A particle in a polyiamond of 40 triangles

·· ·· ·· ▲A ·· ·· ·· ·· ·· ··
·· ·· ▲B ▼C ▲D ·· ·· ·· ·· ··
▼E ▲F ▼G ▲H ▼I ▲J ▼K ▲L ·· ▲M
▲N ▼O ▲P ▼Q ▲R ▼S ▲T ▼U ▲V ▼W
▼X ▲Y ▼Z ▲a ▼b ▲c ▼d ▲e ▼f ▲g
·· ▼h ▲i ▼j ▲k ▼l ▲m ▼n ·· ··

These equilateral triangles of side 1 are joined along their common edges. Bound the lowest eigenvalue λ₁ of the continuum −∇² with hard walls. Where is the particle?

Bounds are rounded outwards (lower ones down, upper ones up), and the tabulated levels μ are rounded down. Gaps come from the printed bounds.

The area is 10√3, so Faber–Krahn gives λ₁ ≥ 1.048. Along the three lattice directions, chord lengths ℓ are at most (5, 5, 4) in Q, R, S, T, b, c, d and e; (5, 4, 4) in G, H, I, J, O, P, Z, a, l, m and n; (4, 4, 4) in F, j and k. Each chord costs at least π²/ℓ², |∇ψ|² is 2/3 of the three squared derivatives' sum, and no triangle, listed or not, has a smaller Σ1/ℓ² than the first, so λ₁ ≥ (2π²/3)(1/25 + 1/25 + 1/16) ≥ 0.9376.

Crouzeix–Raviart functions are linear on each triangle and match only at edge midpoints. Their lowest level μ obeys μu = 16u − 4s, where s sums u over the other edges of an edge's two triangles. By Collatz–Wielandt, the largest s/u for any positive u on the 50 inner edges bounds μ from below:

edge | u | s | s/u ≤
AC | 9 | 15 + 16 = 31 | 3.445
BC | 15 | 9 + 30 + 16 = 55 | 3.667
BG | 30 | 15 + 40 + 55 = 110 | 3.667
CD | 16 | 9 + 15 + 35 = 59 | 3.688
DI | 35 | 16 + 59 + 53 = 128 | 3.658
EF | 22 | 40 + 41 = 81 | 3.682
FG | 40 | 30 + 22 + 41 + 55 = 148 | 3.700
FO | 41 | 22 + 40 + 31 + 58 = 151 | 3.683
GH | 55 | 30 + 40 + 59 + 75 = 204 | 3.710
HI | 59 | 35 + 55 + 75 + 53 = 218 | 3.695
HQ | 75 | 55 + 59 + 77 + 86 = 277 | 3.694
IJ | 53 | 35 + 59 + 37 + 66 = 197 | 3.717
JK | 37 | 53 + 66 + 18 = 137 | 3.703
JS | 66 | 53 + 37 + 83 + 72 = 245 | 3.713
KL | 18 | 37 + 29 = 66 | 3.667
LU | 29 | 18 + 54 + 35 = 107 | 3.690
MW | 6 | 19 | 3.167
NO | 31 | 41 + 15 + 58 = 114 | 3.678
NX | 15 | 31 + 24 = 55 | 3.667
OP | 58 | 41 + 31 + 77 + 67 = 216 | 3.725
PQ | 77 | 75 + 58 + 67 + 86 = 286 | 3.715
PZ | 67 | 58 + 77 + 49 + 65 = 249 | 3.717
QR | 86 | 75 + 77 + 83 + 85 = 320 | 3.721
RS | 83 | 66 + 86 + 85 + 72 = 309 | 3.723
Rb | 85 | 86 + 83 + 74 + 74 = 317 | 3.730
ST | 72 | 66 + 83 + 54 + 65 = 268 | 3.723
TU | 54 | 29 + 72 + 65 + 35 = 201 | 3.723
Td | 65 | 72 + 54 + 65 + 51 = 242 | 3.724
UV | 35 | 29 + 54 + 19 + 28 = 130 | 3.715
VW | 19 | 6 + 35 + 28 = 69 | 3.632
Vf | 28 | 35 + 19 + 33 + 17 = 104 | 3.715
XY | 24 | 15 + 49 + 24 = 88 | 3.667
YZ | 49 | 67 + 24 + 24 + 65 = 180 | 3.674
Yh | 24 | 24 + 49 + 14 = 87 | 3.625
Za | 65 | 67 + 49 + 74 + 52 = 242 | 3.724
ab | 74 | 85 + 65 + 52 + 74 = 276 | 3.730
aj | 52 | 65 + 74 + 26 + 29 = 194 | 3.731
bc | 74 | 85 + 74 + 65 + 52 = 276 | 3.730
cd | 65 | 65 + 74 + 52 + 51 = 242 | 3.724
cl | 52 | 74 + 65 + 29 + 26 = 194 | 3.731
de | 51 | 65 + 65 + 33 + 27 = 190 | 3.726
ef | 33 | 28 + 51 + 27 + 17 = 123 | 3.728
en | 27 | 51 + 33 + 15 = 99 | 3.667
fg | 17 | 28 + 33 = 61 | 3.589
hi | 14 | 24 + 26 = 50 | 3.572
ij | 26 | 52 + 14 + 29 = 95 | 3.654
jk | 29 | 52 + 26 + 29 = 107 | 3.690
kl | 29 | 52 + 29 + 26 = 107 | 3.690
lm | 26 | 52 + 29 + 15 = 96 | 3.693
mn | 15 | 27 + 26 = 53 | 3.534

So μ ≥ 16 − 4×97/26 = 14/13, from aj and cl. Liu's bound 1/λ₁ ≤ 1/μ + (0.1893h)² allows for what such functions miss on triangles of side h. With h = 1 it gives λ₁ ≥ 1.036. From above, take a continuous piecewise linear ψ with these values on the lattice with h = 1/2, where dots lie on the wall:

                 ·
               ·   ·
             ·   1   ·
           ·   3   3   ·
 ·   ·   ·   5   7   6   ·   ·   ·       ·
   ·   3   7  11  12  10   7   4   ·   ·   ·
     ·   7  13  16  16  14  11   6   ·   0   ·
   ·   6  12  17  19  19  16  11   6   2   ·
 ·   4  10  15  19  20  18  15  10   5   ·
   ·   5  11  15  18  18  15  11   6   2   ·
     ·   5  10  13  13  12  10   5   ·   ·   ·
       ·   4   6   7   7   6   4   ·
         ·   ·   ·   ·   ·   ·   ·

With Σψ² = 7423 and Σψψ′ = 20530 over neighbouring pairs, λ₁ ≤ 32(22269 − 20530)/(22269 + 20530) ≤ 1.301. On finer meshes, the same two methods give:

h | edges | μ | lower | upper | gap/upper | time
1/2 | 220 | 1.210 | 1.197 | 1.291 | 7.3% | 10 ms
1/4 | 920 | 1.2308 | 1.227 | 1.258 | 2.5% | 20 ms
1/8 | 3760 | 1.23799 | 1.2371 | 1.2469 | 0.79% | 50 ms
1/16 | 15200 | 1.2405 | 1.2402 | 1.2437 | 0.28% | 0.6 s (also bounding λ₂ to λ₅)

Given λ₂ ≥ 2.76 from the last mesh, Lehmann–Goerisch with 2985 quartic functions narrows this to 1.241929 ≤ λ₁ ≤ 1.241941.

From the largest down, the probabilities in the best trial state, and in brackets those of the Crouzeix–Raviart eigenvector at h = 1 (both uncertified), are R 10.0% (9.5%), b 8.9% (8.2%), Q 8.2% (8.1%), S 7.3% (7.3%), a 6.1% (5.5%), c 6.1% (5.7%), P 6.0% (5.8%), T 5.4% (5.5%), Z 5.2% (4.7%), d 5.1% (5.0%), H 4.7% (4.9%), J 3.3% (3.7%) and the other 28 together 23.7% (26.1%).